Seven quantum particles joined as a network of 16 bonds: bounds from springs

Seven distinguishable particles of mass 1 move in the three-dimensional continuum at zero total momentum. They are bonded along 16, 17, 23, 24, 25, 26, 27, 34, 35, 36, 37, 45, 46, 47, 56, 57, and H = Σpᵢ²/2mᵢ + Σ_bonds v(r), with ħ = 1. Bound the ground-state energy E for v = −1/√r and v = r³.

Bounds are rounded outwards (lower ones down, upper ones up), and the constants in their formulas in the safe direction. Percentages come from the printed numbers.

If the kinetic energy is at least Σap², with each p conjugate to its bond, then E is at least the sum of the lowest levels e(a) of ap² + v. The naive split divides each particle's 1/2m equally among its bonds. Any springs kr²/2 on the bonds give a split that wastes nothing: if their ground state has ⟨r²⟩ = (3/2)D on a bond, then a = kD²/2 and p = Σₗ⟨rₗ·r⟩pₗ/⟨r²⟩ (optimized Hall–Post). In the tables D, a and e are rounded down in turn, and sums count each bond of a row. For k = 1 the normal modes' z = ω² solve (z − 2)(z − 5)(z − 6)³(z − 7) = 0, and are 2, 5, 6, 6, 6, 7, so Σω = ΣD ≈ 13.64.
bonds | naive a | D | a
16, 17 | 1/4 + 1/10 = 7/20 | 1.053867 | 0.555317
23, 24, 25, 34, 35, 45 | 1/10 + 1/10 = 1/5 | 0.816496 | 0.333332
26, 27, 36, 37, 46, 47, 56, 57 | 1/10 + 1/10 = 1/5 | 0.829723 | 0.344220

For v = −1/√r, scaling gives e(a) ≥ −0.438042/a^(1/3). The best springs obey k ∝ 1/D^(5/4), solved by iteration (0.06 s) and rounded.
bond | naive e | e at k = 1 | tuned k | D | a | e
16 (×2) | −0.6216 | −0.5330 | 0.53 | 1.3684 | 0.4962 | −0.5534
23 (×6) | −0.7491 | −0.6318 | 1 | 0.8233 | 0.3389 | −0.6283
26 (×8) | −0.7491 | −0.6251 | 0.95 | 0.8587 | 0.3502 | −0.6215
Summing over bonds gives E ≥ −11.7306 (naive), −9.8576 (k = 1) and −9.8486 (tuned k). Parabolas α + 0.0778 kr²/2 that touch v lie above it, so envelope theory gives Σα + (3/2)Σω ≤ −13.5099 + 19.3763 × √0.0778, and E ≤ −8.1053. A Gaussian with variances sD has ⟨H⟩ ≤ 4.8441/s − 14.154/s^(1/4), so E ≤ −9.5603 at s = 1.52. Write it as exp(−ρ²/4s). Any function of this hyperradius ρ sees at most −1.0765∇² − 28.638/√ρ in 18 dimensions, the operator that reproduces those terms, so E ≤ −9.6126.
Thus −9.8486 ≤ E ≤ −9.6126. Relative to the best upper bound, the three splits fall short by 22%, 2.5% and 2.5%, and the envelope misses by 16%. Tuning the springs closes 4% of the gap left at k = 1.

For v = r³, scaling gives e(a) ≥ 3.45056 a^(3/5). The best springs obey k ∝ √D, solved by iteration (0.05 s) and rounded.
bond | naive e | e at k = 1 | tuned k | D | a | e
16 (×2) | 1.837 | 2.42445 | 1 | 1.064951 | 0.567060 | 2.45508
23 (×6) | 1.313 | 1.78490 | 0.9 | 0.860662 | 0.333332 | 1.78490
26 (×8) | 1.313 | 1.81966 | 0.9 | 0.871605 | 0.341862 | 1.81217
Summing over bonds gives E ≥ 22.056 (naive), 30.11558 (k = 1) and 30.11692 (tuned k). Parabolas α + 2.91 kr²/2 that touch v lie below it, so envelope theory gives Σα + (3/2)Σω ≥ −5.571 + 19.579 × √2.91, and E ≥ 27.828. A Gaussian with variances sD has ⟨H⟩ ≤ 4.89490/s + 86.1623 s^(3/2), so E ≤ 30.218 at s = 0.27. Functions of its hyperradius see at most −1.08776∇² + 1.08382 ρ³ in 18 dimensions, so E ≤ 30.193.
Thus 30.11692 ≤ E ≤ 30.193. Relative to the best upper bound, the three splits fall short by 27%, 0.26% and 0.25%, and the envelope misses by 7.8%. Tuning the springs closes 2% of the gap left at k = 1.